Bounds on the magnetization of the two-orbital Kanamori model on the chain at n = 2

Spin-½ electrons move on an infinite one-dimensional lattice. Each site i also has a second orbital, labelled i′. The bonds are j–(j+1). Each site has two bonds.

  H = Σ_bonds [−t T_ij − t′ T_i′j′] + Σ_sites [(U/2) q_i² + (U₂/2) q_i′² + U′ q_i q_i′ − J_H(2 S_i·S_i′ + (1/2) q_i q_i′ − P_ii′)],

with T_ij = Σ_σ (c†_iσ c_jσ + h.c.), q_i = n_i − 1, S_i the spin at i and P_ij = c†_i↑ c†_i↓ c_j↓ c_j↑ + h.c. Here t = 1, t′ = 0.5, U = 6, U₂ = 6, U′ = 3 and J_H = 1.5. There are n = 2 electrons per site. Let m be twice the total Sᶻ per site, and e(m) the lowest energy per site at that m. How large can m be in a ground state, with and without a field term −b m?

Bounds are rounded outwards (lower ones down, upper ones up), the lines' intercepts down and trial values Φ up. Percentages come from the printed numbers, and the percentage of saturation is rounded up.

Lower bounds come from Anderson's argument. In a symmetry-averaged state equivalent terms have equal means, so one cell of H − 2bSᶻ has the same mean as any cluster operator h with the same total coefficient for each type of term. That mean is at least the lowest level of h over all particle numbers. The coefficients are optimized on the sites 0 1, and then on 0 1 2, there with T_ij and S_i·S_j allowed on further pairs, in 0.7 s a point. Upper bounds are from matrix-product states of bond dimension up to 56. The gap between the two is given relative to the energy 0.387 that the lowest trial state gains over uncorrelated sites, filled at random so as to minimize just the on-site terms. These have energy −0.750.

At m = 1/2, with sites numbered from 1 as listed, the coefficients on two sites, at b = 0.32, round to
  h = −T_12 − 0.5 T_1′2′ + 1.5(P_11′ + P_22′)/2 − 3(S_1·S_1′ + S_2·S_2′)/2 + 3(q_1² + q_2²)/2 + 3(q_1′² + q_2′²)/2 + 2.25(q_1 q_1′ + q_2 q_2′)/2 − 0.64(Sᶻ_1 + Sᶻ_2)/2 − 0.64(Sᶻ_1′ + Sᶻ_2′)/2.
With 0, 1, 2, … electrons the lowest levels are about 8.25, 4.46, 1.51, −0.36, −1.714, −0.36, 1.51, 4.46, 8.25. The proved minimum gives e ≥ −1.7136 + 0.32 × 0.5 ≥ −1.554.

At m = 3/2, the coefficients on two sites, at b = 0.643, round to
  h = −T_12 − 0.5 T_1′2′ + 1.5(P_11′ + P_22′)/2 − 3(S_1·S_1′ + S_2·S_2′)/2 + 3(q_1² + q_2²)/2 + 3(q_1′² + q_2′²)/2 + 2.25(q_1 q_1′ + q_2 q_2′)/2 − 1.286(Sᶻ_1 + Sᶻ_2)/2 − 1.286(Sᶻ_1′ + Sᶻ_2′)/2.
The levels are about 8.25, 4.30, 1.19, −0.84, −2.036, −0.84, 1.19, 4.30, 8.25. The proved minimum gives e ≥ −2.0362 + 0.643 × 1.5 ≥ −1.072.

The table's other lower bounds, including all those on 3 sites, come from separate certificates that are not shown. Unless stated otherwise, what follows uses the better lower bound in each row. Full polarization is m = 2. Each certificate holds at every m, as a line of slope b below e(m).
m | lower bound, 2 sites | lower bound, 3 sites | upper bound | gap | the better bound's line
0 | −1.714 | −1.208 | −1.137 | 18% | −1.208
1/2 | −1.554 | −1.185 | −1.106 | 20% | −1.233 + 0.096m
2/3 | −1.501 | −1.165 | −1.086 | 20% | −1.285 + 0.18m
1 | −1.394 | −1.101 | −1.031 | 18% | −1.299 + 0.198m
4/3 | −1.179 | −1.032 | −0.959 | 19% | −1.591 + 0.419m
3/2 | −1.072 | −0.962 | −0.914 | 12% | −1.597 + 0.423m
The fully polarized state is a single product state, with e(2) = −0.75 exactly.

Without a field, no line may lie above a trial energy at the ground state's m. Here the state with m = 0 reaches −1.137, so m ≤ (−1.137 + 1.299)/0.198 ≤ 0.82. That is 41% of saturation at most. By convexity and spin reversal e(0) is the minimum, so full polarization costs at least −0.750 + 1.137 = 0.387 and at most −0.750 + 1.208 = 0.458 per site. To beat the state with m = 3/2, saturation needs b ≥ (−0.750 + 0.914)/0.5 ≥ 0.328.

In a field, m minimizes e − bm. A line a + sm and a trial value Φ of e − bm then require a + (s − b)m ≤ Φ.
  At b = 0.08 the state with m = 1/2 reaches −1.146, so m ≤ (−1.146 + 1.299)/(0.198 − 0.08) ≤ 1.30.
  At b = 0.16 the state with m = 2/3 reaches −1.192, so m ≤ (−1.192 + 1.597)/(0.423 − 0.16) ≤ 1.54.
  At b = 0.26 the state with m = 4/3 reaches −1.305, so m ≥ (−1.305 + 1.233)/(0.096 − 0.26) ≥ 0.43 and m ≤ (−1.305 + 1.597)/(0.423 − 0.26) ≤ 1.80.
  At b = 0.34 the state with m = 2 reaches −1.430, so m ≥ (−1.430 + 1.299)/(0.198 − 0.34) ≥ 0.92.

Convexity also brackets the field that holds a given m between chords (lower limits under 0.01 are left out):
  m = 1/2: b ≤ (−0.914 + 1.185) ≤ 0.28
  m = 2/3: b ≤ (−0.914 + 1.165)/(5/6) ≤ 0.31
  m = 1: b ≥ (−1.101 + 1.137) ≥ 0.03 and b ≤ (−0.750 + 1.101) ≤ 0.36
  m = 4/3: b ≥ (−1.032 + 1.106)/(5/6) ≥ 0.08 and b ≤ (−0.750 + 1.032)/(2/3) ≤ 0.43
  m = 3/2: b ≥ (−0.962 + 1.086)/(5/6) ≥ 0.14 and b ≤ (−0.750 + 0.962)/0.5 ≤ 0.43